The octupole polarizability of a two-scale Coulomb well, in two dimensions

One particle moves in the 2D continuum with H = −½∇² + V and V = −1/(8r) + [15/32 − 3/(8r)]/[1 + (1/4) exp(3r/4)]. The positive function ψ = exp(−r) + (1/4) exp(−r/4) solves Hψ = Eψ with E = −1/32, and so is the ground state. For W = r³ cos 3φ, bound α = 2⟨Wψ|(H − E)⁻¹|Wψ⟩/⟨ψ|ψ⟩ from both sides, using only averages in ψ. Bounds are rounded outwards. Widths are taken from the printed bounds; other table entries, intermediate steps and diagnostics use unrounded values.

As an exception, percentages come from the printed numbers.

The density ψ² has ⟨r⁴⟩ ≈ 606.834, ⟨r⁵⟩ ≈ 7123.32, ⟨r⁶⟩ ≈ 98881.1, ⟨r⁷⟩ ≈ 1.57686×10⁶ and ⟨r⁸⟩ ≈ 2.83465×10⁷. With u = rψ′/ψ, ⟨u²r⁴⟩ ≈ 6299.25, ⟨u²r⁵⟩ ≈ 99262.4 and ⟨u²r⁶⟩ ≈ 1.77652×10⁶, and by parts ⟨2urᵏ⟩ = −(k + 2)⟨rᵏ⟩. The angular factor Y = cos 3φ has mean square 1/2, and −r²∇²Y = 9Y.

For a trial response Fψ, the energy above E is ½⟨|∇F|²⟩, so Hylleraas's principle reads α ≥ ⟨4FW − |∇F|²⟩. With F = f(r)Y this is (1/2)⟨4fr³ − f′² − 9f²/r²⟩. The best multiple of r³ gives Kirkwood's α ≥ (1/2)×197760²/10923 ≈ 1.790×10⁶. Adding r⁴ gives the matrix [10923.0, 149590; 149590, 2.47203×10⁶] and source v = (197762, 3.15372×10⁶), so f = 3.699 r³ + 1.052 r⁴ and α ≥ (1/2)×(4.04900×10⁶) > 2.0244×10⁶.

From above, take any flow J that carries the induced charge, −∇·(ψ²J) = 2ψ²W. Then ⟨4FW − |∇F|²⟩ = ⟨|J|² − |J − ∇F|²⟩, so α ≤ ⟨|J|²⟩ (Thomson's principle), with no need for a gap. For J = aY r̂ + br∇Y, any a(r) fixes 9b = 2r⁴ + ra′ + (1 + 2u)a, and α ≤ (1/2)⟨a² + 9b²⟩. A purely angular flow gives α ≤ (2/9)⟨r⁸⟩ ≈ 6.300×10⁶. For a = cr², the bound is (1/18)[1.13386×10⁸ − 2×988811c + Bc²], with B = 4×6299.25 − 18×606.834 ≈ 14274.0. At c ≈ 69.27 it is α ≤ 2.494×10⁶. Two terms have B = [14274.0, 197597; 197597, 3.24971×10⁶] and the source 5v, so a = 13.28 r² + 4.045 r³ and α ≤ 2.0264×10⁶.

With n terms on each side (powers 3, 4, 5, 6, … in f, and one lower in a):
n | ms | α ≥ | α ≤ | width/α
1 | 1 | 1790000 | 2500000 | 35%
2 | 3 | 2024400 | 2026400 | 0.099%
3 | 7 | 2025000 | 2026200 | 0.059%
4 | 9 | 2025330 | 2026000 | 0.033%
6 | 19 | 2025550 | 2025710 | 0.0079%
8 | 29 | 2025567 | 2025606 | 0.0019%
12 | 72 | 2025575 | 2025594 | 0.00094%

Before rounding, the width is exactly ⟨|J − ∇F|²⟩. Kirkwood's value, 1.79025×10⁶, is 12% too low. Read backwards with the last row, Unsöld's α ≤ 2⟨W²⟩/Δ limits the gap Δ from E to this channel's spectrum to at most 0.04882, which says less than the continuum's threshold, 1/32 above E.